Choosing N-representability conditions beyond P, Q and G: 10 electrons in 7 orbitals of [HOCH₂···H···NH₂]⁻ with H1 1.49 Å from C and 1.13 Å from N

The reacting complex [HOCH₂···H···NH₂]⁻, with H1 1.49 Å from C and 1.13 Å from N, in a straight line. Bond lengths in Å: C–H4 1.09. We keep 10 electrons in 7 localized RHF/6-31G orbitals, and freeze the other 18. Filled in the mean field: 1 = sp(O), 2 = σ(C–H4), 3 = σ(H1–C), 4 = σ(H1–N), 5 = sp(N). Empty: 6 = σ*(C–H4), 7 = σ*(C–H1–N).

H = Σ h_pq E_pq + ½ Σ (pq|rs)(E_pq E_rs − δ_qr E_ps), where E_pq = a_p†a_q + b_p†b_q, and a and b annihilate up and down electrons. Our bounds are for this finite model, defined by these rounded integrals, with h_pq = h_qp, (pq|rs) = (qp|rs) = (rs|pq) and all others zero. Repulsion integrals under 6 were replaced by their mean field. All energies are in millihartree.
h11 = −3088, h22 = −3227, h33 = −3272, h44 = −3672, h55 = −3022, h66 = −2398, h77 = −2757, h12 = −37, h13 = 36, h14 = −6, h15 = 1, h16 = 7, h17 = −2, h23 = −163, h24 = −10, h25 = −1, h26 = −312, h27 = −42, h34 = −151, h35 = 21, h36 = −36, h37 = 22, h45 = −140, h47 = −24, h57 = −77, h67 = −6
(11|11) = 886, (11|22) = 273, (11|33) = 265, (11|44) = 167, (11|55) = 142, (11|66) = 278, (11|77) = 209, (22|22) = 678, (22|33) = 422, (22|44) = 215, (22|55) = 170, (22|66) = 630, (22|77) = 302, (33|33) = 614, (33|44) = 339, (33|55) = 237, (33|66) = 445, (33|77) = 474, (44|44) = 754, (44|55) = 540, (44|66) = 218, (44|77) = 605, (55|55) = 696, (55|66) = 171, (55|77) = 419, (66|66) = 633, (66|77) = 314, (77|77) = 645
(23|23) = 25, (26|26) = 156, (27|27) = 7, (34|34) = 14, (36|36) = 29, (37|37) = 89, (45|45) = 44, (47|47) = 134, (57|57) = 18, (67|67) = 9
(11|12) = 9, (11|16) = −36, (11|17) = 18, (11|23) = −7, (11|26) = 31, (11|36) = −7, (11|37) = 35, (11|47) = −22, (11|67) = −7, (22|12) = −15, (22|16) = 8, (22|23) = 10, (22|26) = −7, (22|27) = 12, (22|36) = 32, (22|37) = 80, (22|47) = −42, (22|57) = 7, (33|16) = 6, (33|23) = 32, (33|26) = 102, (33|27) = 15, (33|34) = 15, (33|35) = −8, (33|37) = 67, (33|47) = −81, (33|57) = 16, (44|17) = −8, (44|23) = 15, (44|26) = 25, (44|34) = 9, (44|37) = −107, (44|45) = 12, (44|47) = 76, (44|57) = 22, (44|67) = 7, (55|23) = 10, (55|26) = 13, (55|34) = −14, (55|37) = −65, (55|45) = 38, (55|47) = 119, (66|12) = −13, (66|16) = 9, (66|23) = 6, (66|27) = 9, (66|34) = −6, (66|36) = 21, (66|37) = 90, (66|47) = −44, (66|57) = 8, (77|17) = −8, (77|23) = 23, (77|26) = 59, (77|27) = 9, (77|34) = 34, (77|35) = −8, (77|37) = −74, (77|47) = −46, (77|57) = 24
(16|26) = −6, (23|26) = 14, (23|27) = 12, (23|36) = 20, (23|67) = 12, (26|36) = −10, (26|37) = 35, (26|47) = −13, (27|36) = 11, (27|67) = 7, (34|37) = −20, (34|47) = −36, (36|67) = 14, (45|47) = 11, (45|57) = 21, (47|57) = −8

How cheaply can we bound the energy E of the lowest singlet to within 0.15? The variational 2-RDM (two-electron reduced density matrix) lower bound, or bootstrap, is a semidefinite program. Its unknowns are the one- and two-body moments (expectation values), and it minimizes ⟨H⟩ under conditions that the true state meets. The moments that it finds, the minimizer, need not be those of any state. They can be taken real, and averaged over spin rotations. We start with the sum rules ⟨N⟩ = 10, ⟨E_pq N⟩ = 10⟨E_pq⟩ and ⟨S²⟩ = 0, and with ⟨O†O⟩ ≥ 0 for every O that removes two electrons (the P condition), adds two (Q) or moves one (G). At each step we try further conditions, going on to larger ones, up to a limit, if none gains much. We shortlist them by their results, and from that list keep the cheapest that meets the target, or else the cheapest that gains at least half as much as the best.

For orbital 1, say, α1 = a1†a1, β1 = b1†b1, α1′ = 1 − α1, n1 = E11, m1 = 2 − n1, S1 is its spin, and z1, s1 and d1 project on zero, single and double occupation. A configuration lists the number of electrons in each orbital. The upper bound comes from a truncated configuration-interaction (CI) trial state, here multireference CISD (up to two electrons moved from 2222200 or 2022220), at −18049.712. Its main configurations, with their weights rounded down, are 2222200 98.4%, 2022220 0.78%, 2220202 0.37%, 2202202 0.21%, 2112211 0.10%, 2202220 0.03%. We build several such states with the help of full CI, which is affordable here, and pick one with a small error. Full CI also guides the search, by showing how much is left to gain. Numbers are computed in floating point unless they are called proved. Proved bounds are rounded outwards. Unproved energies and gains can be off by 1 in their last digit, as we round them so that they add up. Working uses the printed numbers, an expectation value given without working uses the unrounded moments, and a 0 may be a small number rounded.

Step 1. P, Q and G give −18050.816, which leaves a gap of 1.104. We show a few of the moments, rounded, in units of 10⁻⁴. We mostly pick ones that differ a lot from the trial state's, or that a test below depends on.
moment | meaning | trial state | minimizer
z3 | σ(H1–C) empty | 24 | 32
m3m4 | holes in σ(H1–C) times holes in σ(H1–N) | 1 | 22
m3n6 | holes in σ(H1–C) times electrons in σ*(C–H4) | 29 | 62
n6n7 | electrons in σ*(C–H4) times electrons in σ*(C–H1–N) | 14 | 62
S3·S6 | spin correlation of σ(H1–C) and σ*(C–H4) | 2 | 4
E32² | a pair from σ(C–H4) to σ(H1–C) | 33 | 44
E73² | a pair from σ(H1–C) to σ*(C–H1–N) | −921 | −987
Against the trial state, the minimizer changes the terms of H that move no electrons by +1.66. Among the others, it saves most on moving a pair from σ(H1–C) to σ*(C–H1–N) (−0.59), then a pair from σ(H1–C) to σ*(C–H4) (−0.49), then two electrons from σ(C–H4) and σ(H1–C) to σ*(C–H4) and σ*(C–H1–N) (−0.49).
With K = n6 + n7 electrons excited, ⟨K(K − 1)⟩/⟨K⟩ would be 1 for double excitations alone. It is 1.01 in the trial state and 1.30 in the minimizer, whose excitations come in larger bunches.

To find the numbered tests, we scan thousands of simple inequalities at the minimizer, and pick a few that it breaks, favouring short ones with a large estimated gain. For contrast, we sometimes add one that it meets.

Erdahl's T2 condition is ⟨O†O + OO†⟩ ≥ 0 for any sum O of products of a creator followed by two annihilators. The three-body terms cancel.
(1) This tests the amplitude for moving a pair from σ(H1–C) to σ(H1–N) with the T2 operators u = b3†a2a4, v = b4†a2a3 and w = b2†a3a4, writing (u,v) for ⟨u†v + vu†⟩.
(u,u) = ⟨α2β3′α4 + α2′β3α4′⟩ = ⟨β3′ − α2′β3′ + α2′α4′ − β3′α4′⟩ = 36 − 11 + 1 − 5 = 21
(v,v) = ⟨α2α3β4′ + α2′α3′β4⟩ = ⟨β4′ + α2′α3′ − α2′β4′ − α3′β4′⟩ = 43 + 6 − 3 − 5 = 41
(w,w) = ⟨β2′α3α4 + β2α3′α4′⟩ = ⟨β2′ − β2′α3′ − β2′α4′ + α3′α4′⟩ = 89 − 11 − 3 + 6 = 81
(u,v) = ⟨−a4†b4†b3a3⟩ = −30
(u,w) = ⟨−a3†b3†b2a2⟩ = −22
(v,w) = ⟨a4†b4†b2a2⟩ = −6
For O = 4u + 3v + w, (O,O) = 16(21) + 9(41) + 81 + 24(−30) + 8(−22) + 6(−6) = −146, which is impossible. The trial state gives 48.

(2) W = S2·S3 − S3·S6 vanishes unless σ(H1–C) has an unpaired electron. If only orbital 2 has one too, W ≥ −¾, and if only 6 has, W ≥ −¼. If both have, W is 0 in the quartet and ±½√3 in the doublets. So, rounding down, W ≥ −⅞ s3.
⟨⅞ s3 + S2·S3 − S3·S6⟩ = ⅞(9) + (−7) − 4 ≈ −3.1, which is impossible. The trial state gives 3.

T1 is like T2, but for products of three annihilators. T2′ extends T2 by letting each of its two squares add its own single annihilators, on any of the same orbitals, to O. Braces limit O to some orbitals. Three sets in braces give the orbitals for each of O's three factors. Doublet or quartet limits O to that spin. We can ask that a few orbitals have a positive reduced density matrix, with only the electron numbers and spins that the other orbitals can complete. Its higher moments are new unknowns, shared with any other condition on those orbitals.
A condition's cost is its number of Lagrange multipliers: one for an equation or inequality, and r(r + 1)/2 for each spin block with r rows, which makes 3724 for P, Q and G. Its least eigenvalue is that of its matrix at the current minimizer, in the moments' units, with a row for each distinct product of operators. Its gain is the rise in the bound when we add it and solve again. A density matrix has a row for each allowed state. Higher moments are chosen to make the least eigenvalue as large as possible, even where kept conditions share them.
To search for good orbitals for a type of condition, we estimate the gains of many choices, solve with up to three of the most promising, and list the best. Other candidates may just take the orbitals of a numbered test. In all we solve with 17 conditions, and list 9.
condition | cost | least eigenvalue | gain
(1) with any coefficients | 6 | −6.2 | 0.129
quartet T2 on {2,3,4} | 45 | −6.3 | 0.142
density matrix of {2,3,7} | 91 | −0.93 | 0.380
density matrix of {2,3,6} | 91 | −0.43 | 0.250
T1 on {2,7}{2,3,6}{2,3,6} | 130 | −5.6 | 0.191
(1) for every choice of orbitals | 210 | – | 0.121
density matrices of all pairs | 315 | −0.93 | 0.031
T2 on {2,3,7}†{2,3}{6,7} | 378 | −9.4 | 0.598
T2′ on {2,3,7}†{2,3}{6,7} | 606 | −10 | 0.617
We keep the density matrix of {2,3,7}, and the gap falls to 0.724.

Step 2. The unit is now 10⁻⁵.
moment | meaning | trial state | minimizer
d7 | σ*(C–H1–N) doubly occupied | 621 | 653
m4n6 | holes in σ(H1–N) times electrons in σ*(C–H4) | 28 | 364
n6n7 | electrons in σ*(C–H4) times electrons in σ*(C–H1–N) | 138 | 687
E23E76 | electrons from σ(H1–C) to σ(C–H4) and from σ*(C–H4) to σ*(C–H1–N) | −741 | −970
E72E63 | electrons from σ(C–H4) to σ*(C–H1–N) and from σ(H1–C) to σ*(C–H4) | 195 | −1281
⟨K(K − 1)⟩/⟨K⟩ is 1.32, against 1.01 in the trial state.

(3) X = n6 − m2, the electrons in σ(C–H4) and σ*(C–H4) less 2, takes integer values, so X² ≥ X.
⟨X⟩ = ⟨n6 − m2⟩ = 1973 − 1771 = 202
⟨X²⟩ = ⟨m2 + n6 + 2 z2 + 2 d6 − 2 m2n6⟩ = 1771 + 1973 + 2(809) + 2(892) − 2(3452) = 242
⟨½X(X − 1)⟩ = ½(242) − ½(202) = 20, so it holds. The trial state gives 33.

(4) This tests the amplitude for moving two electrons from σ(H1–C) and σ*(C–H4) to σ(C–H4) and σ*(C–H1–N) with the T2 operators u = b7†a2a7, v = b7†a3a6 and w = b7†a4a6.
(u,u) = ⟨α2α7β7′ + α2′α7′β7⟩ = ⟨α7 − α2′α7 + α2′β7 − α7β7⟩ = 708 − 111 + 121 − 653 = 65
(v,v) = ⟨α3α6β7′ + α3′α6′β7⟩ = ⟨α6 − α3′α6 + α3′β7 − α6β7⟩ = 986 − 145 + 289 − 189 = 941
(w,w) = ⟨α4α6β7′ + α4′α6′β7⟩ = ⟨α6 − α4′α6 + α4′β7 − α6β7⟩ = 986 − 103 + 417 − 189 = 1111
(u,v) = ⟨a2†a7†a6a3⟩ = −297
(u,w) = ⟨a2†a7†a6a4⟩ = 136
(v,w) = ⟨a4†a3α6 − a4†a3β7⟩ = 53 − 97 = −44
For O = 10u + 3v − w, (O,O) = 100(65) + 9(941) + 1111 + 60(−297) − 20(136) − 6(−44) = −4196, which is impossible. The trial state gives 1554.

We solve with 17 conditions, and list 8.
condition | cost | least eigenvalue | gain
(3) alone | 1 | – | 0.000
(4) with any coefficients | 6 | −38 | 0.078
T1 on {3,4,7} | 37 | −26 | 0.035
quartet T2 on {2,3,6} | 45 | −33 | 0.031
density matrix of {2,3,6} | 91 | −5.2 | 0.192
T2 on {7}†{6,7}{2,3,4} | 99 | −48 | 0.099
T2 on {2,3}†{2,3}{6,7} | 172 | −41 | 0.147
T2′ on {2,3,7}†{2,3}{6,7} | 606 | −47 | 0.271
We keep the density matrix of {2,3,6}, and the gap falls to 0.532.

Step 3. The unit is now 10⁻⁴.
moment | meaning | trial state | minimizer
d7 | σ*(C–H1–N) doubly occupied | 62 | 65
m4n6 | holes in σ(H1–N) times electrons in σ*(C–H4) | 3 | 44
n6n7 | electrons in σ*(C–H4) times electrons in σ*(C–H1–N) | 14 | 63
E74² | a pair from σ(H1–N) to σ*(C–H1–N) | −1231 | −1251
E23E76 | electrons from σ(H1–C) to σ(C–H4) and from σ*(C–H4) to σ*(C–H1–N) | −74 | −92
⟨K(K − 1)⟩/⟨K⟩ is 1.32, against 1.01 in the trial state.

(5) This tests the amplitude for moving two electrons from σ(H1–C) and σ*(C–H4) to σ(C–H4) and σ*(C–H1–N) with the T2 operators u = b7†a2a7, v = b7†a3a6 and w = b7†a6a7.
(u,u) = ⟨α2α7β7′ + α2′α7′β7⟩ = ⟨α7 − α2′α7 + α2′β7 − α7β7⟩ = 69 − 10 + 11 − 65 = 5
(v,v) = ⟨α3α6β7′ + α3′α6′β7⟩ = ⟨α6 − α3′α6 + α3′β7 − α6β7⟩ = 99 − 13 + 28 − 17 = 97
(w,w) = ⟨α6α7β7′ + α6′α7′β7⟩ = ⟨β7 + α6α7 − α6β7 − α7β7⟩ = 69 + 15 − 17 − 65 = 2
(u,v) = ⟨a2†a7†a6a3⟩ = −28
(u,w) = ⟨a6†a2α7 − a6†a2β7⟩ = −1 − (−2) = 1
(v,w) = ⟨−a7†a3α6 + a7†a3β7⟩ = −(−1) + 4 = 5
For O = 4u + v − w, (O,O) = 16(5) + 97 + 2 + 8(−28) − 8(1) − 2(5) = −63, which is impossible. The trial state gives 30. Mixing in 63/93 ≈ 68% of the trial state would repair it, so alone it can close at most that much of the gap.

We solve with 17 conditions, and list 8.
condition | cost | least eigenvalue | gain
(5) alone | 1 | – | 0.059
(5) with any coefficients | 6 | −3.9 | 0.066
T1 on {3,4,7} | 37 | −2.2 | 0.032
T2 on {3,7}†{2,3,6}{2,6,7} | 484 | −11 | 0.176
density matrix of {2,3,6,7} | 507 | −0.71 | 0.389
T1 on {3,7}{2,3,4,6}{2,4,6,7} | 573 | −8.7 | 0.179
T2′ on {2,3,7}†{2,6}{3,7} | 606 | −12 | 0.167
T2′ on {2,3,7}†{2,3}{6,7} | 606 | −4.4 | 0.135
We keep the density matrix of {2,3,6,7}, and the gap falls to 0.143.

These three additions cost 689, and meet the target. Leaving out each addition in turn would lose 0.000, 0.000 and 0.389. So the density matrix of {2,3,7}, the costliest that the target can spare, could now be dropped, which would save 91 and leave a gap of 0.143. For comparison, P, Q and G would leave 0.228 with all of T1 at a cost of 6958, or 0.071 with all of T2′ at a cost of 74781.

For the conditions that we kept, the Lagrange multipliers write H as a constant plus terms with nonnegative expectation values (a sum-of-squares certificate, too long to print). Rounding them and the trial state, checking in exact arithmetic and rounding the result outwards proves −18049.855 ≤ E ≤ −18049.711.
Evaluating the certificate in the trial state shows where the remaining gap is, rounded so as to add up: 0.002 in P, 0.009 in Q, 0.098 in G, 0.004 in the density matrix of {2,3,7}, 0.006 in the density matrix of {2,3,6} and 0.024 in the density matrix of {2,3,6,7}. Full CI gives −18049.782, so 0.070 of the gap is the trial state's own error.